Cutting a C₂₄H₁₆ anion with five hexagons into fragments: lower bounds in the extended Hubbard model

The neutral parent is C₂₄H₁₆, with the SMILES C=C1C2=CC=CC(C3=CC=CC=C3)=C2C2=CC=CC3=C2C1=CC=C3. Its 24 carbons, numbered in that order, have one π orbital each, and the 28 bonds are 1–2–…–13, 14–15–…–24, 2–21, 3–14, 7–14, 8–13, 15–20 and 19–24. The Hamiltonian is H = −t Σ hᵢⱼ + U Σ nᵢ↑nᵢ↓ + V Σ (nᵢ − 1)(nⱼ − 1), where hᵢⱼ = Σσ (c†ᵢσ cⱼσ + h.c.) hops along a bond. Here t = 1, U = 8 and V = 1.5 on the bonds, so energies are in units of t.

We bound E₀, the lowest energy of this finite lattice model with 25 π electrons, using interacting pieces of at most six atoms.

Bounds are rounded outwards (lower ones down, upper ones up, after a tiny safety margin that can shift even round values). Gaps and percentages come from the printed numbers.

From above, the best determinant found gives −1.410 and a matrix-product state of bond dimension 300 gives E₀ ≤ −4.387, with a hopping energy of −20.7. For a lower bound, put xᵢ = nᵢ − 1 and qᵢ = xᵢ²/2. Since Σxᵢ = 1, the on-site terms equal 8Σqᵢ + 4, and any multiple μ(Σxᵢ − 1) can be subtracted. If H is cut into pieces, E₀ is at least the sum of their lowest eigenvalues, each taken over all electron numbers N and spins S (Anderson's bound).

Start with the bonds. Each term is shared equally among those of the 28 pieces that contain it. Here μ = 4.2, which leaves a constant of 8.2. Like pieces share a row.

piece | how many | N, S | energy ≥
−h₁₂ + 8q₁ + (8/3)q₂ − 4.2x₁ − 1.4x₂ + 1.5x₁x₂ | 1 | 2, 0 | −1.166
−h₂₃ + (8/3)(q₂ + q₃) − 1.4(x₂ + x₃) + 1.5x₂x₃ | 9 | 2, 0 | −1.501
−h₃₄ + (8/3)q₃ + 4q₄ − 1.4x₃ − 2.1x₄ + 1.5x₃x₄ | 8 | 2, 0 | −1.330
−h₄₅ + 4(q₄ + q₅) − 2.1(x₄ + x₅) + 1.5x₄x₅ | 10 | 2, 0 | −1.109

So E₀ ≥ 8.2 − 1.166 − 9×1.501 − 8×1.330 − 10×1.109 = −28.205. The pieces' ground states disagree: ⟨q₄⟩ is 0.117 in {4, 5} but 0.158 in {3, 4} (the symmetry-averaged trial state has 0.066). Moving a little of a term to the piece where it contributes the higher energy raises the sum.

The next table tunes the shares, then adds a free-electron piece that spans the whole graph (its minimum is −Σ|one-electron levels|), and then lets overlapping pieces trade terms Sᵢ·Sⱼ, xᵢxⱼ and longer hops that cancel in the sum. Each entry has its own tuned μ. A piece that lies inside a larger one is dropped. A linking piece is a bond that those rings miss, with its neighbours if that makes at most six.

pieces | how many | atoms in each | equal | tuned | free piece | trades | gap/hopping energy | seconds
bonds | 28 | 2 | −28.18 | −27.76 | −19.47 | −19.47 | 73% | 6.4
stars (an atom and its neighbours) | 23 | 3–4 | −11.72 | −8.70 | −8.70 | −8.57 | 20% | 11
connected triples | 41 | 3 | −14.55 | −11.99 | −11.91 | −11.70 | 35% | 18
hexagons with linking pieces | 7 | 4–6 | −8.63 | −7.56 | −7.56 | −7.40 | 15% | 31
connected sets of four | 71 | 4 | −13.96 | −8.03 | −8.03 | −7.80 | 16% | 240
bonds with all their neighbours | 27 | 4–6 | −10.83 | −7.39 | −7.39 | −7.09 | 13% | 130

For the bonds with all their neighbours, the three steps remove 53%, 0% and 5% of the equal shares' gap.

Here is a whole certificate on the hexagons with linking pieces, with the shares from the column “tuned” rounded. Here μ = 2.5, which leaves a constant of 6.5. A piece's slack is its mean in the trial state less its bound.

piece | copies | N, S | energy ≥ | slack
−h₁₂ − 0.7(h₂₃ + h₂,₂₁) + 8q₁ + 6.3q₂ + 1.1(q₃ + q₂₁) − 2.5x₁ − 1.7x₂ − 0.4(x₃ + x₂₁) + 1.5x₁x₂ + 0.7x₂x₃ + 0.9x₂x₂₁ | 1 | 4, 1 | −1.302 | 0.334
−0.3(h₂₃ + h₂,₂₁ + h₂₀,₂₁) − 0.5h₃,₁₄ − h₁₄,₁₅ − 0.6h₁₅,₂₀ + 1.7q₂ + 2.3(q₃ + q₂₀ + q₂₁) + 4.6q₁₄ + 4.7q₁₅ − 0.8x₂ − 0.7(x₃ + x₂₁) − 1.3x₁₄ − 1.2x₁₅ − 0.6x₂₀ + 0.8x₂x₃ + 0.6x₂x₂₁ + 0.7(x₃x₁₄ + x₂₀x₂₁) + 1.5x₁₄x₁₅ + 0.5x₁₅x₂₀ | 1 | 6, 0 | −1.792 | 0.872
−(h₃₄ + h₄₅ + h₅₆) − 0.5h₃,₁₄ − 0.6h₆₇ − 0.3h₇,₁₄ + 4.6q₃ + 8(q₄ + q₅) + 7q₆ + 2.2q₇ + 2.3q₁₄ − 1.4x₃ − 2.5(x₄ + x₅) − 2.1x₆ − 0.9x₇ − 0.8x₁₄ + 1.5(x₃x₄ + x₄x₅ + x₅x₆) + 0.8x₃x₁₄ + 0.7x₆x₇ + x₇x₁₄ | 1 | 7, 1/2 | −2.136 | 0.371
−0.4(h₆₇ + h₈₉ + h₈,₁₃) − h₇₈ − 0.7h₇,₁₄ + q₆ + q₉ + q₁₃ + 5.8q₇ + 5.1q₈ + 1.1q₁₄ − 0.4(x₆ + x₉ + x₁₃ + x₁₄) − 1.6x₇ − 1.3x₈ + 0.8x₆x₇ + 1.5x₇x₈ + 0.5x₇x₁₄ + 0.6(x₈x₉ + x₈x₁₃) | 1 | 7, 1/2 | −1.596 | 0.523
−0.6(h₈₉ + h₈,₁₃) − (h₉,₁₀ + h₁₀,₁₁ + h₁₁,₁₂ + h₁₂,₁₃) + 2.9q₈ + 7(q₉ + q₁₃) + 8(q₁₀ + q₁₁ + q₁₂) − 1.2x₈ − 2.1(x₉ + x₁₃) − 2.5(x₁₀ + x₁₁ + x₁₂) + 0.9(x₈x₉ + x₈x₁₃) + 1.5(x₉x₁₀ + x₁₀x₁₁ + x₁₁x₁₂ + x₁₂x₁₃) | 1 | 6, 0 | −2.195 | 0.100
−(h₁₅,₁₆ + h₁₆,₁₇ + h₁₇,₁₈ + h₁₈,₁₉) − 0.4(h₁₅,₂₀ + h₁₉,₂₀) + 3.3q₁₅ + 8(q₁₆ + q₁₇ + q₁₈) + 4.1q₁₉ + 2.4q₂₀ − 1.3x₁₅ − 2.5(x₁₆ + x₁₇ + x₁₈) − 1.1x₁₉ − 0.7x₂₀ + 1.5(x₁₅x₁₆ + x₁₆x₁₇ + x₁₇x₁₈ + x₁₈x₁₉) + x₁₅x₂₀ + 0.8x₁₉x₂₀ | 1 | 6, 0 | −2.462 | 0.569
−0.6h₁₉,₂₀ − (h₁₉,₂₄ + h₂₁,₂₂ + h₂₂,₂₃ + h₂₃,₂₄) − 0.7h₂₀,₂₁ + 3.9q₁₉ + 3.3q₂₀ + 4.6q₂₁ + 8(q₂₂ + q₂₃ + q₂₄) − 1.4(x₁₉ + x₂₁) − 1.2x₂₀ − 2.5(x₂₂ + x₂₃ + x₂₄) + 0.7x₁₉x₂₀ + 1.5(x₁₉x₂₄ + x₂₁x₂₂ + x₂₂x₂₃ + x₂₃x₂₄) + 0.8x₂₀x₂₁ | 1 | 7, 1/2 | −2.683 | 0.510

So E₀ ≥ 6.5 − 1.302 − 1.792 − 2.136 − 1.596 − 2.195 − 2.462 − 2.683 = −7.666. The slacks add up to 3.279, which is this certificate's gap, and 27% of that lies in the piece on {2, 3, 14, 15, 20, 21}. The best entry in the table of all the cuts gives −7.09 ≤ E₀ ≤ −4.387.